Lower bounds from smaller clusters, for an exciton on a neutral donor with hole mass 1 and electron mass 2

Four point charges move in continuous three-dimensional space, with H = Σ pᵢ²/2mᵢ + Σᵢ<ⱼ qᵢqⱼ/rᵢⱼ and ħ = 1. Particles 1 to 4 have charges +1, −1, −1, +1 and masses ∞, 2, 2, 1. E is the bottom of the spectrum, with identical particles symmetric in space. Labels such as 12 name groups of particles. Bound E by splitting H.

Bounds are rounded outwards (lower ones down, upper ones up). Gaps, and percentages of them, come from the printed numbers.

If H is split into pieces, E is at least the sum of their ground energies. An attraction −g/r with kinetic energy νk²/2, where the momentum k is conjugate to the separation, has the ground energy −g²/(2ν). An isolated pair has ν = 1/mᵢ + 1/mⱼ:
attracting pairs | g | ν | energy alone
12, 13 | 1 | 0.5 | −1
24, 34 | 1 | 1.5 | −1/3

Drop the repulsions (14, 23) and divide each particle's kinetic energy equally among its attractions. Rounded down, the pairs get ν₁₂ = ν₁₃ = 0.25; ν₂₄ = ν₃₄ = 0.75, so E ≥ −½[2 × 1/0.25 + 2 × 1/0.75] ≥ −5.3334. Better, particle 2 gives all to 12; 3 gives all to 13; 4 gives 0.5 to 24 and 0.5 to 34. Then ν₁₂ = ν₁₃ = ν₂₄ = ν₃₄ = 0.5, and E ≥ −½[4 × 1/0.5] = −4.0000.

Any combination Σcₙpₙ with cⱼ − cᵢ = 1 (and c₁ = 0) is conjugate to the separation of i and j. A semidefinite program picks
k₁₂ = p₂ + 0.027p₃ + 0.232p₄, ν₁₂ = 0.45
k₁₃ = 0.027p₂ + p₃ + 0.232p₄, ν₁₃ = 0.45
k₂₄ = −0.236p₂ + 0.063p₃ + 0.764p₄, ν₂₄ = 0.814
k₃₄ = 0.063p₂ − 0.236p₃ + 0.764p₄, ν₃₄ = 0.814
To three decimals, Σνk² is 0.499p₂² + 0.499p₃² + 0.999p₄² − 0.001p₂·p₄ − 0.001p₃·p₄, and twice the kinetic energy is 0.5p₂² + 0.5p₃² + p₄². Unrounded, the latter minus the former is positive semidefinite. So E ≥ −½[2 × 1/0.45 + 2 × 1/0.814] ≥ −3.4508.

A triple can also keep part of a repulsion. Each takes a positive part of the kinetic form, which fixes its three ν (rounded here, with their shares of the isolated values; the rest of each is spent in triples that lack that pair). Its energy is at least inf (hφ)/φ for its Hamiltonian h and any φ > 0 (Barta). Here log φ is a polynomial of 255 terms in compactified distances, and Bernstein expansions verify the infimum. With optimized shares:
123: potential −0.68/r₁₂ − 0.68/r₁₃ + 0.74/r₂₃, with ν₁₂ = 0.3063 (61%), ν₁₃ = 0.3063 (61%), ν₂₃ = 0.5423 (54%). Its pair 12 alone would have −0.7548, and the triple is above −0.76338.
124 (and likewise 134): potential −0.32/r₁₂ − 0.62/r₂₄ + 0.5/r₁₄, with ν₁₂ = 0.1899 (38%), ν₂₄ = 0.6095 (41%), ν₁₄ = 0.1648 (16%). Its pair 24 alone would have −0.3153, and the triple is above −0.31740.
234: potential −0.38/r₂₄ − 0.38/r₃₄ + 0.26/r₂₃, with ν₂₄ = 0.6136 (41%), ν₃₄ = 0.6136 (41%), ν₂₃ = 0.0044 (0.44%). Its pair 24 alone would have −0.1177, and the triple is above −0.18245.
So E ≥ −0.76338 − 2 × 0.31740 − 0.18245 ≥ −1.5807.

Alternatively, keep all six forces. At each distance R of its nuclei, a hydrogen molecule's electrons lie above the clamped curve W(R), which includes 1/R and is bounded below separately. Let −ε(s) be the resulting lower bound on the nuclear motion sk²/2 + W, so that ε(0) = 1.1746. Let 2 and 3 play the molecule's electrons, with an inverse mass of at least a = 0.5, and keep only the relative motion of 1 and 4, whose inverse masses, rounded down, add up to ν = 1. Scaling gives s = ν/a ≥ 2, and E ≥ −ε/a = −1.0118/0.5 ≥ −2.0236. The value ε = 1.0118 isn't set by the well, but is all that is proved about W beyond R = 170.

From above, 200 correlated Gaussians give E ≤ −1.4005, in ball arithmetic. Relative to that energy:
pieces | E ≥ | gap | seconds
pairs, equal shares | −5.3334 | 281% | –
pairs, tuned shares | −4.0000 | 186% | –
pairs, mixed momenta | −3.4508 | 146% | 0.02
triples | −1.5807 | 13% | 68
one hydrogen molecule | −2.0236 | 44% | –
Thus −1.5807 ≤ E ≤ −1.4005, from the row for triples. Triples close 91% of the gap that pairs leave.

The rest is uncertified. The triples' own trial energies add up to −1.5672, so up to about 7.5% of their gap comes from bounding them, and the rest from the splitting. With the repulsions dropped, the best triples would give about −3.36. In the Gaussian state the repulsion is 0.524 (14) and 0.684 (23), or 59% of the pairs' gap of 2.0503. Each triple's mean in that state exceeds its bound. The last column is the loss, relative to |E|, of the best splitting without that triple and its copies.
triple | mean | excess, over all copies | loss without it
123 | −0.72998 | 0.03340 | 40%
124 (×2) | −0.27389 | 0.08702 | 48%
234 | −0.12276 | 0.05969 | 11%

The relaxations' optimal ⟨1/r⟩, beside the Gaussian state's:
pairs | coupling | pairs' optimum | triples' optimum | Gaussians
12, 13 | −1 | 2.22 | 1.4 | 1.42
14 | +1 | dropped | 0.40 | 0.524
23 | +1 | dropped | 0.45 | 0.684
24, 34 | −1 | 1.23 | 0.63 | 0.586